Ten pairs in 20 levels with a shell gap, with constant pairing

A grain has 20 twofold levels at ε₁, …, ε₂₀ = 0, 1, 2, 3, 4, 5, 6, 7, 8, 9, 11, 12, 13, 14, 15, 16, 17, 18, 19, 20. With b_i† creating a pair in level i and n_i = b_i†b_i = 0 or 1, H = Σ 2ε_i n_i − Σ G_ij b_i†b_j, where G_ij = 0.2 for all i and j. Bound the lowest energy E of 20 electrons that are all paired (184,756 states).

Bounds are rounded outwards (lower ones down, upper ones up). Gaps come from the printed numbers.

The best single filling of ten levels gives E ≤ 90 − 2 = 88. Second-order perturbation theory lowers that by 0.2²/4 + 0.2²/6 + 0.2²/6 + 0.2²/8 + … (100 terms) ≈ 0.222, to 87.778, which the bounds below show to be over E. ⟨H⟩ is linear in the positive matrix P_ij = ⟨b_i†b_j⟩ of trace 10, and a single pair's energies are ≥ −0.30, 1.74, 3.76, 5.77, …, so E ≥ 10·(−0.30) = −3.00. Yang's cap of 10·11/20 = 11/2 on P's eigenvalues gives E ≥ (11/2)·(−0.30) + (9/2)·1.74 ≥ 6.18.

Projected BCS gives E ≤ 87.7175 and diagonalization gives E ≤ 87.7097, a gain of 0.2903 on the single filling, and gaps are shares of that. Minimizing ⟨H⟩ under more and more conditions that every state obeys (⪰ 0 marks a Gram matrix) gives lower bounds:
(1) P ⪰ 0, ⟨n_i⟩ ≤ 1 and Σ⟨n_i⟩ = 10 (210 moments, 70 ms): E ≥ 66.4256, gap 7332%. This optimum has |P(1,2)| = 1.00, above √((1 − ⟨n₁⟩)(1 − ⟨n₂⟩)) = √((1 − 1.00)(1 − 1.00)), which (2) forbids.
(2) Holes, ⟨b_i b_j†⟩ ⪰ 0 (210 moments, 80 ms): E ≥ 87.7075, gap 0.76%.
(3) Positive density matrices for all 190 sets of two levels (400 moments, 0.6 s): E ≥ 87.7075, no gain to these digits.
(4) ⟨n_i n_j⟩ ⪰ 0 and Σ_j ⟨n_i n_j⟩ = 10⟨n_i⟩ (400 moments, 0.6 s): E ≥ 87.7075, no gain to these digits.
(5) The 40 matrices ⟨m b_i†b_j + (1 − m) b_j b_i†⟩ ⪰ 0, with m = n_k or 1 − n_k and i, j ≠ k (400 moments, 1 s): E ≥ 87.7075, no gain to these digits.
At (5), dropping (2) gives 87.6983, (3) gives 87.7075 and (4) gives 87.7075.

Some of the moments at some of these optima (uncertified), beside the trial states':
optimum | (1) | (2) | (4) | projected BCS | diagonalization
⟨n₁⟩ | 1.00 | 1.00 | 1.00 | 1.00 | 1.00
⟨n₇⟩ | 1.00 | 1.00 | 1.00 | 1.00 | 1.00
⟨n₈⟩ | 1.00 | 1.00 | 1.00 | 1.00 | 1.00
⟨n₉⟩ | 1.00 | 0.99 | 0.99 | 0.99 | 0.99
⟨n₁₀⟩ | 0.65 | 0.99 | 0.99 | 0.99 | 0.99
⟨n₁₁⟩ | 0.11 | 0.01 | 0.01 | 0.01 | 0.01
⟨n₁₂⟩ | 0.07 | 0.01 | 0.01 | 0.01 | 0.01
⟨n₁₃⟩ | 0.05 | 0.004 | 0.004 | 0.004 | 0.004
⟨n₁₄⟩ | 0.03 | 0.003 | 0.003 | 0.003 | 0.003
⟨n₂₀⟩ | 0.01 | 0.0007 | 0.0007 | 0.0007 | 0.0007
P(10,1) | 0.81 | 0.003 | 0.003 | 0.002 | 0.003
P(10,9) | 0.81 | 0.01 | 0.01 | 0.01 | 0.01
P(10,11) | 0.27 | 0.07 | 0.07 | 0.05 | 0.07
P(10,12) | 0.21 | 0.05 | 0.05 | 0.04 | 0.05
P(10,20) | 0.07 | 0.01 | 0.01 | 0.02 | 0.01
P's top eigenvalue | 10.00 | 1.05 | 1.05 | 1.05 | 1.05

So E is 87.7075 to 87.7097, with the lower bound from step (2), whose own certificate isn't printed. Other sectors are bounded by separate runs of step (5) and of the trial states. With levels 10 and 11 blocked by single electrons (energy 9 + 11) and nine pairs in the rest, the total is 90.0183 to 90.0189. Breaking that pair changes the energy by 2.3086 to 2.3114, against 2 without interaction. With levels 9 and 11 blocked by single electrons (energy 8 + 11) and nine pairs in the rest, the total is 91.0104 to 91.0110. Breaking that pair changes the energy by 3.3007 to 3.3035, against 3 without interaction.